A local average in the three-level solid-on-solid model on the trellis lattice

The infinite trellis lattice has sites A and B in each cell (x,y). The bonds are A–A(1,0), A–B, A–B(−1,0), A–B(0,−1), B–B(1,0) and their translates, where a bare letter means cell 0. Each site has a height h = 0 to 2, with steps gᵢⱼ = |hᵢ − hⱼ|, and eᵢ is 1 at either wall (h = 0 or 2) and 0 between them. The Boltzmann weight has a factor (2/3)^gᵢⱼ for each bond and (2/3)^eᵢ for each site. Bound ⟨eᵢ⟩ on site A, averaged over the lattice's symmetries, in any periodic Gibbs state.

Bounds are rounded outwards (lower ones down, upper ones up), and the gaps between them come from the printed numbers.

Averaging over lattice symmetries and reflecting the heights keeps a state Gibbs. In a Gibbs state any finite set of free sites has Boltzmann probabilities given its boundary (the Dobrushin–Lanford–Ruelle equations), but the boundary's distribution is unknown. So any quantity's average lies between its least and greatest conditional mean, and terms that average to zero by symmetry may be added to it first. The tables give these conditional means, with one boundary state for each distinct row of means, and in each ⟨X⟩ is the wanted average.

Let site 0 = A be free, with the boundary 1 = A(1,0), 2 = A(−1,0), 3 = B, 4 = B(−1,0), 5 = B(0,−1). Take X = e₀ and Y = (e₁ + e₂ + e₃ + e₄ + e₅)/5. By symmetry ⟨X⟩ = ⟨Y⟩.
boundary | odds 0:1:2 | X | Y | X + (1/2)(X − Y) | X + (11/5)(X − Y)
00000 | 59049:11664:1024 | 0.8374 | 1 | 0.756 | 0.480
00001 | 6561:2916:256 | 0.7004 | 4/5 | 0.651 | 0.4813
00002 | 729:324:64 | 0.710 | 1 | 0.565 | 0.072
00011 | 729:729:64 | 0.521 | 3/5 | 0.482 | 0.347
00012 | 81:81:16 | 97/178 | 4/5 | 0.417 | −0.016
00022 | 9:9:4 | 13/22 | 1 | 0.386 | −0.309
00111 | 324:729:64 | 0.3474 | 2/5 | 0.321 | 0.232
00112 | 36:81:16 | 52/133 | 3/5 | 0.286 | −0.069
00122 | 4:9:4 | 8/17 | 4/5 | 0.306 | −0.254
01111 | 144:729:64 | 208/937 | 1/5 | 0.233 | 0.270
01112 | 16:81:16 | 32/113 | 2/5 | 0.225 | 0.026
11111 | 64:729:64 | 128/857 | 0 | 192/857 | 0.478
X + (1/2)(X − Y) is least at 11111, so ⟨X⟩ ≥ 192/857. X + (11/5)(X − Y) is greatest at 00001, so ⟨X⟩ ≤ 0.4813.

Using every such identity gives a linear program for the boundary states' probabilities. Each row below adds one set of free sites, which replaces any that it contains. Gaps are relative to |⟨eᵢ⟩ − 2/3|, the distance from random states, which is 0.397 at the Monte Carlo estimate ⟨eᵢ⟩ ≈ 0.270.
region added | unknowns | ⟨eᵢ⟩ ≥ | ⟨eᵢ⟩ ≤ | gap | time
each single site | 70 | 0.231 | 0.425 | 49% | 0.01 s
B(−1,0), A | 196 | 0.241 | 0.386 | 37% | 0.03 s
A, A(1,0) | 770 | 0.254 | 0.322 | 17% | 0.8 s
B(0,−1), A | 1,651 | 0.255 | 0.322 | 17% | 6 s
A, B, A(1,0) | 1,455 | 0.257 | 0.322 | 16% | 4 s

In row 2, the range is [0.161, 0.810] from one region and its own symmetries alone, [0.232, 0.458] with identities between single sites and [0.241, 0.386] with those between pairs. With the weight (2/3)^(gᵢⱼ) changed to w^(gᵢⱼ), row 2 gives [0.006, 0.991] at w = 1/3, [0.058, 0.501] at w = 1/2, [0.416, 0.460] at w = 4/5 and [0.488, 0.503] at w = 7/8.